Free energy of the three-state Potts antiferromagnet on the trilayer square lattice

The infinite trilayer square lattice has sites A, B and C in each cell (x,y). The bonds are A–A(1,0), A–A(0,1), A–B, B–B(1,0), B–B(0,1), B–C, C–C(1,0), C–C(0,1) and their translates, where a bare letter means cell 0. Each site has one of the colours a, b, c, and δᵢⱼ is 1 for equal colours and 0 otherwise. The Boltzmann weight has a factor (1/4)^δᵢⱼ for each bond. Z sums these weights on a box of N sites with free boundaries. Bound p = lim (ln Z)/N, which is −βf per site.

Bounds are rounded outwards (lower ones down, upper ones up). Gaps and percentages come from the printed numbers.

Label sublattices by x + y mod 2, and give the states a, b, c independent probabilities (31/33, 1/33, 1/33) on A₀ and C₀; (1/649, 324/649, 324/649) on A₁ and C₁; (0, 1/2, 1/2) on B₀; (30/31, 1/62, 1/62) on B₁. By Gibbs–Bogoliubov, p is at least any state's entropy plus its mean log weight, here 0.46775 + 0.06899 ln(1/4), so p ≥ 0.3721.

Order the sites by y, then x, then letter, and write the weight as a product of one factor W per site, which depends on that site and on a few earlier ones, its shield. Summing over the last site turns its W into a number R(shield), and so on backwards, so each site multiplies Z by between min R and max R. Moving a positive factor from some sites in one W to their translates in another leaves p unchanged, and can make R more even. Each site is numbered 0, and its shield 1, 2, … is the first k of its list, but always includes those before the semicolon, with which it interacts.
A: A(−1,0), A(0,−1); B(−1,0), B(0,−1), A(1,−1), B(1,−1), C(−1,0), A(2,−1), C(0,−1)
B: A, B(−1,0), B(0,−1); C(−1,0), B(1,−1), C(0,−1), C(1,−1), B(2,−1), A(1,−1)
C: B, C(−1,0), C(0,−1); C(1,−1), B(1,−1), C(2,−1), A, B(−1,0), B(2,−1)
Shield states are listed up to permuting the colours.

With nothing moved, only the sites that interact with site 0 matter.
A: W = (1/4)^(δ₀₁ + δ₀₂), so R(aa) = 1/16 + 2 = 33/16, R(ab) = 2×1/4 + 1 = 3/2.
B: W = (1/4)^(δ₀₁ + δ₀₂ + δ₀₃), so R(aaa) = 1/64 + 2 = 129/64, R(aab) = R(aba) = R(abb) = 1/16 + 1/4 + 1 = 21/16, R(abc) = 3×1/4 = 3/4.
C: W = (1/4)^(δ₀₁ + δ₀₂ + δ₀₃), so R(aaa) = 1/64 + 2 = 129/64, R(aab) = R(aba) = R(abb) = 1/16 + 1/4 + 1 = 21/16, R(abc) = 3×1/4 = 3/4.
Hence 3/2 × 3/4 × 3/4 ≤ e^(3p) ≤ 33/16 × 129/64 × 129/64, and −0.057 ≤ p ≤ 0.709.

At k = 3, move factors from 1,2 of B to 0,3 of A.
A: W = (1/4)^(δ₀₁ + δ₀₂) · (3/2)^δ₀₃, so R(aaa) = 3/32 + 2 = 67/32, R(aab) = 1/16 + 3/2 + 1 = 41/16, R(aba) = R(abb) = 3/8 + 1/4 + 1 = 13/8, R(abc) = 2×1/4 + 3/2 = 2.
B: W = (1/4)^(δ₀₁ + δ₀₂ + δ₀₃) · (2/3)^δ₁₂, so R(aaa) = 1/96 + 2×2/3 = 43/32, R(aab) = 1/24 + 1/6 + 2/3 = 7/8, R(aba) = R(abb) = 1/16 + 1/4 + 1 = 21/16, R(abc) = 3×1/4 = 3/4.
C: W = (1/4)^(δ₀₁ + δ₀₂ + δ₀₃), so R(aaa) = 1/64 + 2 = 129/64, R(aab) = R(aba) = R(abb) = 1/16 + 1/4 + 1 = 21/16, R(abc) = 3×1/4 = 3/4.
Hence 13/8 × 3/4 × 3/4 ≤ e^(3p) ≤ 41/16 × 43/32 × 129/64, and −0.030 ≤ p ≤ 0.646.

At k = 5, move factors from 1,2 of A to 0,5 of A; 2,3 of B to 0,5 of B and 2,3 of C to 0,4 of C.
A: W = (1/4)^(δ₀₁ + δ₀₂) · (4/3)^(δ₀₅ − δ₁₂). The 41 sums run from R(aaaaa) = 1/16 + 2×3/4 = 25/16 to R(abaac) = 2×1/4 + 4/3 = 11/6.
B: W = (1/4)^(δ₀₁ + δ₀₂ + δ₀₃) · (3/2)^(δ₀₅ − δ₂₃). The 41 sums run from R(abcaa) = 3/8 + 2×1/4 = 7/8 to R(aabac) = 1/16 + 1/4 + 3/2 = 29/16.
C: W = (1/4)^(δ₀₁ + δ₀₂ + δ₀₃) · (3/2)^(δ₀₄ − δ₂₃). The 41 sums run from R(abcaa) = 3/8 + 2×1/4 = 7/8 to R(aabca) = 1/16 + 1/4 + 3/2 = 29/16.
Hence 25/16 × 7/8 × 7/8 ≤ e^(3p) ≤ 11/6 × 29/16 × 29/16, and 0.059 ≤ p ≤ 0.599.

Next, arbitrary moved factors are optimized for each side separately, the lower one by a local search. The upper bound is then the Markov entropy decomposition, which replaces the entropy per site by that of a site given its shield. Gaps are relative to Δ = p + 0.1336, the gain over uniformly random states, which is 0.560 at the midpoint of the best bounds.
k | shield states | p ≥ | p ≤ | gap/Δ | time
2 | 12 | −0.057 | 0.709 | 137% | 0.08 s
3 | 15 | −0.018 | 0.641 | 118% | 0.09 s
4 | 42 | 0.104 | 0.581 | 85% | 0.1 s
5 | 123 | 0.185 | 0.522 | 60% | 0.2 s
6 | 366 | 0.252 | 0.499 | 44% | 0.3 s
7 | 1,095 | 0.262 | 0.495 | 42% | 0.8 s
8 | 3,282 | 0.262 | 0.491 | 41% | 2 s
9 | 9,843 | 0.262 | 0.481 | 39% | 15 s

Adding A(1,−1) for A, B(1,−1) for B and B(1,−1) for C at k = 5 divides the gap by 1.4, while adding A(2,−1) for A, B(2,−1) for B and B(−1,0) for C at k = 8 removes 1.7% of it. No lower bound in the table beats the product state's, so the result is 0.3721 ≤ p ≤ 0.481. The Bethe approximation, 0.4274, is not excluded by the bounds. At k = 6, the upper bound is 0.709 with nothing moved, no better with one-site factors, 0.507 with pairs and 0.499 with triples, as with all factors.

The local distribution that attains the k = 9 upper bound has, uncertified, ⟨δᵢⱼ⟩ = 0.035, against 0.026 in the product state. With the weight (1/4)^(δᵢⱼ) changed to w^(δᵢⱼ), the bounds on p are these.
w | product state ≥ | k = 6 ≥ | k = 6 ≤
1/10 | 0.348 | −0.021 | 0.453
1/6 | 0.355 | 0.116 | 0.471
1/5 | 0.360 | 0.171 | 0.481
1/4 | 0.372 | 0.252 | 0.499
1/3 | 0.400 | 0.375 | 0.537
2/5 | 0.434 | 0.467 | 0.576
3/5 | 0.644 | 0.707 | 0.732